Weighted cluster bounds for the extended Hubbard model of poly(3,4-thienylene oxide)

An infinite chain of C4H2OS units is modelled by one π orbital on each of the sites A, B, C, D (carbon); E (sulfur); F (two-coordinate oxygen). Each cell's bonds, with the far end's cell offset in brackets, are of four types:
  α: A–B, C–D, with t = 2.6
  β: B–C, with t = 2.2
  γ: C–F, F–B(1), with t = 1.8
  δ: A–E, D–E, with t = 1.7
Coordination numbers are 2 for A, D, E and F, and 3 for B and C.

  H = Σ_bonds [−t T_ij + V q_i q_j] + Σ_sites [(U/2) q_i² + ε q_i],

with T_ij = Σ_σ (c†_iσ c_jσ + h.c.) and q_i = n_i − Z_i. Here V = 1.5 and U = 6; ε = 0, Z = 1 on A, B, C and D; ε = 0, Z = 2 on E; ε = −2, Z = 2 on F. Energies are in eV. There are n = 4/3 electrons per site, or 8 per cell, and e is the ground-state energy per site. How well do clusters of 2 to 7 sites bound e from below?

Bounds are rounded outwards (lower ones down, upper ones up), and levels are rounded down unless marked “about”. Unless stated otherwise, gaps and percentages come from the printed numbers.

Single bonds. Sharing each site's terms equally among its bonds writes H − μ Σ q_i, with μ = 5, as a sum of two-site operators h.
  α, 2 per cell (1 = A, 2 = B): h = −2.6 T_12 + 1.5 q_1 q_2 + 1.5 q_1² + q_2² − 2.5 q_1 − (5/3) q_2. With N = 0 to 4 electrons the lowest levels are 49/6, 10/3 − (1/15)√1621 ≥ 0.6492, −4.7787, −3.4387 and −1/6.
  β, 1 per cell (1 = B, 2 = C): h = −2.2 T_12 + 1.5 q_1 q_2 + (q_1² + q_2²) − (5/3)(q_1 + q_2). The levels are 41/6, 7/15, −4.1571, −43/15 and 1/6.
  γ, 2 per cell (1 = C, 2 = F): h = −1.8 T_12 + 1.5 q_1 q_2 + q_1² + 1.5 q_2² − (5/3) q_1 − 3.5 q_2. The levels are 56/3, 8.4539, 0.7895, −0.8740 and −2/3.
  δ, 2 per cell (1 = A, 2 = E): h = −1.7 T_12 + 1.5 q_1 q_2 + 1.5(q_1² + q_2²) − 2.5(q_1 + q_2). The levels are 18, 10.25 − 0.05√1381 ≥ 8.3919, 1.0605, 0.75 − 0.05√1381 ≥ −1.1081 and −1.
A cell has ⟨Σ q_i⟩ = 0, so e ≥ [2 × (−4.7787) − 4.1571 + 2 × (−0.874) + 2 × (−1.1081)]/6 ≥ −2.9465.

Upper bounds come from trial states. Uncorrelated sites, filled at random so as to minimize just the on-site terms, have energy 0. A Hartree–Fock state with no appreciable local spins and about equal densities on equivalent sites gives e ≤ −1.48543. Matrix-product states of bond dimension 16 and 40 give e ≤ −1.60531 and −1.60561. A gap is the distance from a lower bound to −1.60561, relative to the energy 1.60561 gained over the uncorrelated sites.

Anderson's clusters. Averaging a ground state over the lattice's symmetries keeps its energy and gives equivalent terms equal means. The equivalent sites are A ~ D and B ~ C. So if a cluster operator h has the same total coefficient, for each type of term, as one cell of H − μ Σ q_i, then 6e = ⟨h⟩, which is at least the lowest level λ of h over all sectors of particle number and Sᶻ. Each bound has its own best μ, and a cluster's means refer to a mixture of the lowest states of h with the right density. Several clusters (I, II, …) may share h, and then their λ add. In equal sharing, each of them counts once for every symmetric copy that it has per cell. The table gives the lower bound on e when each total is shared equally, and when the shares are optimized. Sites are named by position, so B1 is site B of cell 1.
row | sites | shape | bonds | largest sector | equal weights | optimized | gap | seconds
(a) | A0 B0 C0; C0 D0 F0; A0 B0 E0 | path; path; path | 1α 1β; 1α 1γ; 1α 1δ | 9 | −2.22394 | −2.03108 | 26% | 0.2
(b) | A0 B0 E0; B0 C0 F0; A0 D0 E0 | path; path; path | 1α 1δ; 1β 1γ; 2δ | 9 | −2.64024 | −2.39544 | 49% | 0.1
(c) | B0 C0 D0 F0; A0 B0 D0 E0; C0 D0 F0 B1 | star; path; path | 1α 1β 1γ; 1α 2δ; 1α 2γ | 36 | −2.07491 | −1.73681 | 8.2% | 0.3
(d) | B0 C0 D0 E0 F0; A0 B0 C0 D0 E0; C0 D0 F0 A1 B1 | tree; 5-ring; path | 1α 1β 1γ 1δ; 2α 1β 2δ; 2α 2γ | 100 | −1.89002 | −1.66517 | 3.7% | 0.8
(e) | B0 C0 D0 E0 F0; A0 B0 C0 D0 E0; B0 C0 D0 F0 B1 | tree; 5-ring; tree | 1α 1β 1γ 1δ; 2α 1β 2δ; 1α 1β 2γ | 100 | −1.86714 | −1.64530 | 2.5% | 1
(f) | A0 B0 C0 D0 E0 F0; A0 B0 C0 D0 F0 B1 | 5-ring, one dangling site; tree | 2α 1β 1γ 2δ; 2α 1β 2γ | 400 | −1.75482 | −1.63510 | 1.8% | 2
(g) | A0 B0 C0 D0 E0 F0; B0 C0 D0 E0 F0 B1 | 5-ring, one dangling site; tree | 2α 1β 1γ 2δ; 1α 1β 2γ 1δ | 400 | −1.80325 | −1.62260 | 1.1% | 2
(h) | A0 B0 C0 D0 E0 F0 B1 | 5-ring, two dangling sites | 2α 1β 2γ 2δ | 1225 | −1.74856 | −1.61280 | 0.45% | 2
Optimized, (c) with 4 sites beats every equal-weight row.

Number the sites as listed, from 1. Row (b) has bonds α 12, δ 13 in I, β 12, γ 23 in II and δ 13 23 in III. Its optimized weights, at μ = 1.94, round to
  h on I = −5.2 T_12 − 2.32 T_13 + 5.9 q_1² + 2.12 q_2² + 1.25 q_3² + 3 q_1 q_2 + 2.07 q_1 q_3 − 3.54 q_1 − 2.46 q_2 − 0.77 q_3.
  h on II = −2.2 T_12 − 3.6 T_23 − 0.82 q_1² + 4.7 q_2² + 3 q_3² + 1.5 q_1 q_2 + 3 q_2 q_3 − 3.94 q_3 + 0.13 q_1 − 1.55 q_2.
  h on III = −1.08(T_13 + T_23)/2 + 0.1(q_1² + q_2²)/2 + 1.75 q_3² + 0.93(q_1 q_3 + q_2 q_3)/2 − 0.34(q_1 + q_2)/2 − 1.17 q_3.
With 0, 1, 2, … electrons the lowest levels are about 27.70, 8.39, −3.45, −7.20, −9.136, −4.72, 5.02 on I; 32.68, 13.98, −0.02, −3.70, −4.831, −2.73, 3.96 on II; 11.64, 4.20, 0.10, −0.17, −0.406, −0.392, −0.24 on III. The proved minima give e ≥ [−9.13592 − 4.83062 − 0.40609]/6 ≥ −2.39544.

Row (h) has bonds α 12 34, β 23, γ 36 67, δ 15 45. In its certificate, at μ = 2.295, h is the sum over rows of the coefficient times the average of the operators.
operators | equal share | mean at equal shares (uncertified) | optimized coefficient, rounded
T_ij on α bonds, total −5.2:
  T_12 | 1/2 | 1.63 | −0.776
  T_34 | 1/2 | 1.60 | −4.424
T_ij on γ bonds, total −3.6:
  T_36 | 1/2 | 0.40 | −2.152
  T_67 | 1/2 | 0.48 | −1.448
T_ij on δ bonds, total −3.4:
  T_15 | 1/2 | 0.69 | −0.988
  T_45 | 1/2 | 0.68 | −2.412
q_i² on A and D, total 6:
  q_1² | 1/2 | 0.38 | 1.146
  q_4² | 1/2 | 0.39 | 4.854
q_i² on B and C, total 6:
  q_2² | 1/3 | 0.40 | 1.41
  q_3² | 1/3 | 0.41 | 4.606
  q_7² | 1/3 | 0.07 | −0.016
q_i q_j on α bonds, total 3:
  q_1 q_2 | 1/2 | −0.27 | 0.989
  q_3 q_4 | 1/2 | −0.27 | 2.011
q_i q_j on γ bonds, total 3:
  q_3 q_6 | 1/2 | −0.03 | 2.673
  q_6 q_7 | 1/2 | −0.06 | 0.327
q_i q_j on δ bonds, total 3:
  q_1 q_5 | 1/2 | −0.10 | 0.934
  q_4 q_5 | 1/2 | −0.10 | 2.066
q_i on A and D, total −4.59:
  q_1 | 1/2 | 0.13 | −1.603
  q_4 | 1/2 | 0.15 | −2.987
q_i on B and C, total −4.59:
  q_2 | 1/3 | −0.02 | −1.656
  q_3 | 1/3 | −0.02 | −2.67
  q_7 | 1/3 | 0.07 | −0.264
The terms that leave no choice add −2.2 T_23 + 3 q_5² + 3 q_6² + 1.5 q_2 q_3 − 4.295 q_6 − 2.295 q_5.
The levels are about 74.86, 54.05, 36.62, 22.73, 11.31, 3.70, −2.51, −6.81, −9.677, −9.677, −9.677, −9.656, −8.29, −2.60, 7.32. The proved minimum gives e ≥ −9.67741/6 ≥ −1.61291. A separate certificate, not shown, has less rounded coefficients, and its own minimum over all particle numbers gives −1.61280. Equal weights let ⟨q_3²⟩ exceed ⟨q_7²⟩ by 0.34, and the optimum brings both to about 0.37.

Reweighting (h) gains 0.13576, or 95% of its gap at equal weights. By the unrounded bounds of separate runs, reweighting only q_i² gives 61% of that gain, only q_i gives 9%, only q_i q_j gives 5% and only T_ij gives 3%. Reweighting all but q_i² gives 13%, all but q_i gives 89%, all but q_i q_j gives 99% and all but T_ij gives 92%.

The gap 0.00719 of (h) splits among the terms of H by the difference of their uncertified means:
term | coefficient per site | mean in the bound | in the best trial state | part of the gap
T_ij on α bonds | −13/15 | 1.56959 | 1.58203 | −0.0108
T_ij on β bonds | −11/30 | 0.86354 | 0.84008 | 0.0086
T_ij on γ bonds | −0.6 | 0.40804 | 0.38369 | 0.0146
T_ij on δ bonds | −17/30 | 0.70235 | 0.70060 | 0.0010
q_i² on A and D | 1 | 0.35661 | 0.35552 | −0.0011
q_i² on B and C | 1 | 0.37204 | 0.37251 | 0.0005
q_i² on E | 0.5 | 0.22062 | 0.21864 | −0.0010
q_i² on F | 0.5 | 0.08610 | 0.07818 | −0.0040
q_i q_j on α bonds | 0.5 | −0.23131 | −0.23474 | −0.0017
q_i q_j on β bonds | 0.25 | −0.10038 | −0.09581 | 0.0011
q_i q_j on γ bonds | 0.5 | −0.03256 | −0.02841 | 0.0021
q_i q_j on δ bonds | 0.5 | −0.09217 | −0.09146 | 0.0004
q_i on F | −1/3 | −0.08420 | −0.07662 | −0.0025

Result: −1.61280 ≤ e ≤ −1.60561 eV, a gap of 0.45%. The lower bound comes from the separate certificate for row (h). The best mean-field energy found, −1.48543, is too high by 0.12018 to 0.12737.